Error bounds on the dipole moment μ_y of methyl vinyl ketone

Methyl vinyl ketone, C₄H₆O, has the SMILES C=CC(C)=O, whose order numbers its heavy atoms. Its heavy atoms are held planar, with these (x, y, z) in Å and their images under x → −x: C1 (0, 0.50, 1.61), C2 (0, 1.09, 0.41), C3 (0, 0.38, −0.90), C4 (0, −1.14, −0.93), O5 (0, 1.04, −1.94), H on C1 (0, −0.58, 1.72), H on C1 (0, 1.08, 2.53), H on C4 (−0.88, −1.54, −0.42), H on C4 (0, −1.47, −1.97). The other hydrogens lie on the outer bisectors, with C–H = 1.09 Å. π means odd in x. Ĥ is the Coulomb Hamiltonian of 6 π electrons (32 more are frozen) in 6 orbitals: π₁² π₂² π₃² of Hartree–Fock (RHF) in cc-pVDZ, and the 3 virtual π combinations closest to the STO-3G space. Its rounded integrals define a finite-basis problem, not the continuum one. Energies are in mEh, with totals counted from E(RHF) = −229.822 Eh. The Fock levels are π₁ −600 (41% on C4), π₂ −500 (44% on O5), π₃ −391 (44% on C1), π₄ 176, π₅ 348 (36% on C2) and π₆ 640 (47% each on C4 and H). Percentages are uncertified weights of orbitals on atoms (all H together) and, below, of vectors in excitations i → a of the RHF determinant (only the largest are listed).

ψ is the lowest of 175 ¹A′ states (in Cs), and A is the dipole moment μ_y, Σqy over all charges q, about the centre of nuclear charge (in D). Operators are projected on these states. Enclose ⟨A⟩ in ψ from the means E, a and standard deviations σ, Δ of Ĥ, A in trial states φ: configuration interaction truncated by excitation rank. A sharp floor under the second level may be used. Bounds are rounded outwards. Widths are taken from the printed bounds; other table entries, intermediate steps and diagnostics use unrounded values.

As an exception, ratios quoted in the text come from the printed numbers. Bounds on sin θ and the margin after ± are rounded up, and the worst-case cos θ down.

The one-electron matrix of A has the rounded eigenvalues −3.81, −3.49, −0.98, −0.45, 6.74, 9.03, and the frozen electrons add −7.42. Filling the unrounded ones from either end with 3 pairs gives A₋ = −24 ≤ A ≤ A₊ = 23.3. Shell by shell, RHF gives −7.424 (frozen electrons) + 2×5.183 (π₁) + 2×0.064 (π₂) − 2×2.454 (π₃) ≈ −1.84. The determinant's Δ² = 2×1.64² (π₂ → π₅) + 2×1.17² (π₂ → π₄) + 2×1.06² (π₃ → π₄) + 2×0.791² (π₃ → π₅) + 2×0.664² (π₁ → π₆) + 2×0.561² (π₂ → π₆) + … ≈ 3.71², and its σ² = 237² is 12% π₁² → π₆², 11% π₃² → π₄² and 10% π₂ π₃ → π₄ π₅. The second ¹A′ level (22% π₃ → π₄), rounded down, is β = 309. A verified Cholesky factorization of Ĥ − β plus a rank-one term proves that only ψ lies below it (this step needs the whole matrix, and is not timed below).

Write ψ = φ cos θ + χ sin θ, with χ ⊥ φ. Any admixture of levels above β adds to the spread of φ's energy, so (Temple, Eckart) tan θ ≤ σ/(β − E), which for CISD is 66.15/(309 + 59.6): at worst, sin θ = 0.1767 and cos θ = 0.9842. If B ⪰ 0 has mean b in φ, Cauchy–Schwarz gives ⟨B⟩ ≥ ⟨ψ|B|φ⟩²/b ≥ (b cos θ − Δ sin θ)²/b for a positive bracket (Weinhold). Here a = −1.56 and Δ = 3.295. For B = A + 24 the bracket is 22.44×0.9842 − 3.295×0.1767 = 21.50, so ⟨A⟩ ≥ −24 + 21.50²/22.44 ≈ −4. For B = 23.3 − A the bracket is 24.86×0.9842 − 3.295×0.1767 = 23.88, so ⟨A⟩ ≤ 23.3 − 23.88²/24.86 ≈ 0.4. Without Δ, the bound a ± (A₊ − A₋) sin θ = −1.56 ± 8.36 is 4.4 times as wide.

The same steps for each trial state, with the milliseconds taken to find it, give:
φ | dimension | ms | E | σ | a | Δ | sin θ ≤ | lower | upper
RHF | 1 | <0.1 | 0.0 | 237 | −1.84 | 3.71 | 0.609 | −13.4 | 10.9
CISD | 55 | 0.4 | −59.6 | 66.1 | −1.56 | 3.29 | 0.177 | −3.4 | 0.4
CISDT | 120 | 1 | −59.8 | 64.9 | −1.55 | 3.29 | 0.174 | −3.4 | 0.4
CISDTQ | 165 | 2 | −62.1 | 7.58 | −1.53 | 3.26 | 0.0205 | −1.68 | −1.38
CISDTQ5 | 174 | 2 | −62.1 | 7.00 | −1.53 | 3.26 | 0.0189 | −1.67 | −1.39

The RHF value, −1.836, is first excluded by CISDTQ, and CISDTQ5 proves that correlation in this space raises ⟨A⟩ by 0.16 to 0.45 D. ⟨A⟩ is negative, as CISDTQ is the first to prove. The width at CISDTQ5 is 91% of 0.307, the distance from RHF's −1.836 to the uncertified true −1.529.

Diagonalization (uncertified) gives E₀ = −62.09 and ⟨A⟩ = −1.529, and locates the slack. For some of the trial states, the table compares the bound on sin θ that an exact E₀ would allow with the true value, and then shows what the error χ is made of and how much it changes ⟨A⟩:
φ | E − E₀ | Eckart's √((E − E₀)/(β − E₀)) | true sin θ | χ | cosine of χ and (A − a)φ | linear term, sin 2θ ⟨χ, Aφ⟩ | ⟨A⟩ − a
CISD | 2.5 | 0.082 | 0.040 | 77% quadruples | 0.12 | 0.033 | 0.035
CISDT | 2.2 | 0.078 | 0.037 | 91% quadruples | 0.061 | 0.015 | 0.017
CISDTQ | 0.018 | 0.0070 | 0.0024 | 76% 6-fold excitations | 0.022 | 0.00035 | 0.00035
CISDTQ5 | 0.015 | 0.0063 | 0.0021 | 98% 6-fold excitations | 0.0077 | 0.00011 | 0.00012

At CISDT, the bound on sin θ is 4.7 times the truth: it allows for an error only 371 above E₀, while the root-mean-square excitation is 1760. For CISDT, (A − a)φ is 93% singles and χ mainly quadruples, and taking the two as parallel overstates the linear term 16-fold.

With CISDTQ5's sin θ ≤ 0.0189, other observables are bounded too:
observable | range | RHF | a | Δ | lower | upper
electron repulsion, Σ1/r_ij over pairs of the 6 active electrons (in Eh) | [3.61, 5.91] | 3.949 | 3.835 | 0.281 | 3.824 | 3.847
number of promoted electrons, the total occupation of the orbitals that RHF leaves empty | [0, 6] | 0 | 0.148 | 0.531 | 0.128 | 0.171

Varying C2–C3 (moving its two sides rigidly), with new orbitals, CISDTQ5 gives:
C2–C3 | β − E | σ | sin θ ≤ | range | a | Δ | lower | upper
1.30 Å | 343 | 6.52 | 0.0191 | [−23.2, 22.6] | −1.44 | 3.26 | −1.58 | −1.31
1.49 Å | 371 | 7.00 | 0.0189 | [−24, 23.3] | −1.53 | 3.26 | −1.67 | −1.39
1.60 Å | 387 | 7.18 | 0.0186 | [−24.6, 23.7] | −1.58 | 3.26 | −1.72 | −1.45
1.80 Å | 413 | 7.37 | 0.0179 | [−25.6, 24.5] | −1.70 | 3.25 | −1.83 | −1.57